The quadrupole polarizability of a two-scale Coulomb well, in two dimensions

One particle moves in the 2D continuum with H = −½∇² + V and V = −1/(4r) + [3/8 − 1/(4r)]/[1 + (1/2) exp(r/2)]. The positive function ψ = exp(−r) + (1/2) exp(−r/2) solves Hψ = Eψ with E = −1/8, and so is the ground state. For W = r² cos 2φ, bound α = 2⟨Wψ|(H − E)⁻¹|Wψ⟩/⟨ψ|ψ⟩ from both sides, using only averages in ψ. Bounds are rounded outwards. Widths are taken from the printed bounds; other table entries, intermediate steps and diagnostics use unrounded values.

As an exception, percentages come from the printed numbers.

The density ψ² has ⟨r²⟩ = 661/204, ⟨r³⟩ = 3211/306, ⟨r⁴⟩ = 82445/1836, ⟨r⁵⟩ = 442775/1836 and ⟨r⁶⟩ ≈ 1563.18. With u = rψ′/ψ, ⟨u²r²⟩ = 28465/1836, ⟨u²r³⟩ = 139375/1836 and ⟨u²r⁴⟩ = 5050675/11016, and by parts ⟨2urᵏ⟩ = −(k + 2)⟨rᵏ⟩. The angular factor Y = cos 2φ has mean square 1/2, and −r²∇²Y = 4Y.

For a trial response Fψ, the energy above E is ½⟨|∇F|²⟩, so Hylleraas's principle reads α ≥ ⟨4FW − |∇F|²⟩. With F = f(r)Y this is (1/2)⟨4fr² − f′² − 4f²/r²⟩. The best multiple of r² gives Kirkwood's α ≥ (1/2)×(82445/918)²/(1322/51) ≈ 155.5. Adding r³ gives the matrix [1322/51, 16055/153; 16055/153, 1071785/1836] and source v = (82445/918, 442775/918), so f = 0.4403 r² + 0.7471 r³ and α ≥ (1/2)×399.885 ≈ 199.94.

From above, take any flow J that carries the induced charge, −∇·(ψ²J) = 2ψ²W. Then ⟨4FW − |∇F|²⟩ = ⟨|J|² − |J − ∇F|²⟩, so α ≤ ⟨|J|²⟩ (Thomson's principle), with no need for a gap. For J = aY r̂ + br∇Y, any a(r) fixes 4b = 2r³ + ra′ + (1 + 2u)a, and α ≤ (1/2)⟨a² + 4b²⟩. A purely angular flow gives α ≤ (1/2)⟨r⁶⟩ = 17220035/22032 ≈ 781.6. For a = cr, the bound is (1/8)[17220035/2754 − 2×(164890/459)c + Bc²], with B = 4×(28465/1836) − 8×(661/204) = 16567/459. At c = 164890/16567 it is α ≤ 334.7. Two terms have B = [16567/459, 134255/918; 134255/918, 4412645/5508] and the source 4v, so a = 0.7495 r + 2.271 r² and α ≤ 200.17.

With n terms on each side (powers 2, 3, 4, 5, … in f, and one lower in a):
n | ms | α ≥ | α ≤ | width/α
1 | 1 | 155 | 335 | 90%
2 | 3 | 199.94 | 200.17 | 0.12%
3 | 5 | 199.95 | 200.13 | 0.090%
4 | 8 | 199.985 | 200.074 | 0.045%
6 | 18 | 199.9991 | 200.0023 | 0.0016%
8 | 30 | 199.99925 | 200.00012 | 0.00044%
12 | 69 | 199.999359 | 199.999370 | 5.5×10⁻⁶%

Before rounding, the width is exactly ⟨|J − ∇F|²⟩. The flow accounts for 75% of it at n = 1 and 74% at n = 2. Kirkwood's value, 155.579, is 22% too low. Read backwards with the last row, Unsöld's α ≤ 2⟨W²⟩/Δ limits the gap Δ from E to this channel's spectrum to at most 0.2246, which says less than the continuum's threshold, 1/8 above E.